Torsional levels of (bromomethyl)cyclopropane

Let φ be the Br–C–C–H dihedral angle of (bromomethyl)cyclopropane (SMILES BrCC1CC1). In cm⁻¹, on 2π-periodic functions,

H = −(d/dφ)F(d/dφ) + V, F = 0.895 − 0.097 cos φ + 0.084 cos 2φ,
V = 857 − 102 cos φ + 243 cos 2φ + 685 cos 3φ − 31 cos 4φ.

V was fitted to MP2/def2-TZVP energies along a relaxed scan (rms error 5 cm⁻¹), and F to the inverse reduced moment of inertia; the rounded numbers define H. Let E₀ < E₁ < … be the levels whose states are even in φ. Bound the ground level E₀ and the spacings above it, and find what they prove about the shape of (bromomethyl)cyclopropane. All claims are about this model, not about experiment.

Bounds, including derived ones, the tabulated min U and any figure marked "at least" or "at most", are rounded outwards (lower ones down, upper ones up). Percentages come from the printed numbers.

Between 0° and 180°, V peaks at 0° (1652.0) and 126° (1518.4). The well at 64° has V = 0.130 and V″ = 6554.41, so its harmonic quantum is √(2·0.800871·6554.41) = 102.462 and its harmonic ground level 51.361. The well at 180° has V = 486.000 and V″ = 5587.00, so its harmonic quantum is √(2·1.07600·5587.00) = 109.650 and its harmonic ground level 540.825.

For any S(φ), Barta's inequality with exp S gives E₀ ≥ min U, where U = V − (FS′)′ − FS′². A cosine series S makes U a polynomial in cos φ, whose minimum is checked by Sturm's theorem.

S = 20.7 cos φ − 11.7 cos 2φ gives U ≈ 405.7 + 387.3 cos φ + 361.4 cos 2φ + 254.2 cos 3φ + 242.6 cos 4φ − 33.6 cos 5φ + 11.5 cos 6φ, with the minima 30.2 at 63° and 33.6 at 140°.

S = 7.842 cos φ − 6.369 cos 2φ − 5.002 cos 3φ gives a U with the minima 50.390 at 59°, 50.388 at 69° and 499 at 180°.

S = 19.2957 cos φ − 13.9108 cos 2φ − 1.9422 cos 3φ − 0.9011 cos 4φ gives a U with the minima 50.624 at 59°, 50.622 at 69° and 50.640 at 145°.

cosines in S | best min U found | distance to the upper bound 51.030250, relative to the zero-point energy 50.9 | time
1 | 0.1 | 100% | 60 ms
2 | 30.2 | 41% | 100 ms
3 | 50.38 | 1.3% | 200 ms
4 | 50.62 | 0.81% | 200 ms
6 | 51.010 | 0.040% | 400 ms
8 | 51.0288 | 0.0028% | 700 ms
12 | 51.030203 | 9.2×10⁻⁵% | 1.3 s

Excited levels need another argument. Keep cos mφ for m ≤ M. Within the omitted waves H ≥ 0.796m², and only the first 4 of them couple back, so a finite matrix bounds every level from below. That floor passes E₆ only from m ≈ √(539.9/0.796) = 26.0. The upper ends are Ritz values, and the results after this table use M = 56. Rows that would repeat the one above are left out.

M | E₀ | E₆ | time
8 | [−143, 93] | [156, 1280] | 9 ms
16 | [0, 54] | [351, 770] | 10 ms
24 | [50.980, 51.050] | [494, 574] | 20 ms
32 | [51.030226, 51.030271] | [539.940872, 539.940874] | 30 ms
40 | [51.030249, 51.030250] | [539.940872, 539.940873] | 40 ms

In this table Barta's bound with 4 cosines is passed at M = 24. The lowest harmonic level, 51.361, is too high by at least 0.33.

With E₁ in [151.9056, 151.9057], the spacing E₁ − E₀ is 100.87 to 100.88. The same truncation works in the other sector, where the bounds are subtracted before rounding. Among sin mφ, the lowest level is at most 4×10⁻⁹ above E₀. E₀ is about 1467.4 below the lowest peak, at 126°.

Which levels belong to the well at 180°? A Ritz vector's residual, over the certified distance to the neighbouring levels, bounds the error in any probability (Davis–Kahan), here by 0.0003. The weights from 126° to 180°, with its symmetric images, are:

level | energy | weight
E₀ | [51.030249, 51.030250] | ≤ 0.001
E₁ | [151.9056, 151.9057] | ≤ 0.001
E₂ | [251.1559, 251.1560] | ≤ 0.001
E₃ | [348.7283, 348.7284] | ≤ 0.001
E₄ | [444.5651, 444.5652] | ≤ 0.001
E₅ | [538.6023, 538.6024] | ≤ 0.001
E₆ | [539.940872, 539.940873] | ≥ 0.999

So E₆ is the first of these levels to lie mostly in that range, and it is below the well's rim, 1518.4. That conformer of (bromomethyl)cyclopropane is 488.91 to 488.92 cm⁻¹ above the ground level. Against the well at 64°, the minima alone would say 485.87, and the harmonic levels 489.46.

Gaps and ratios use the printed bounds unless stated. Intermediate decimals and uncertified values are each rounded from full precision.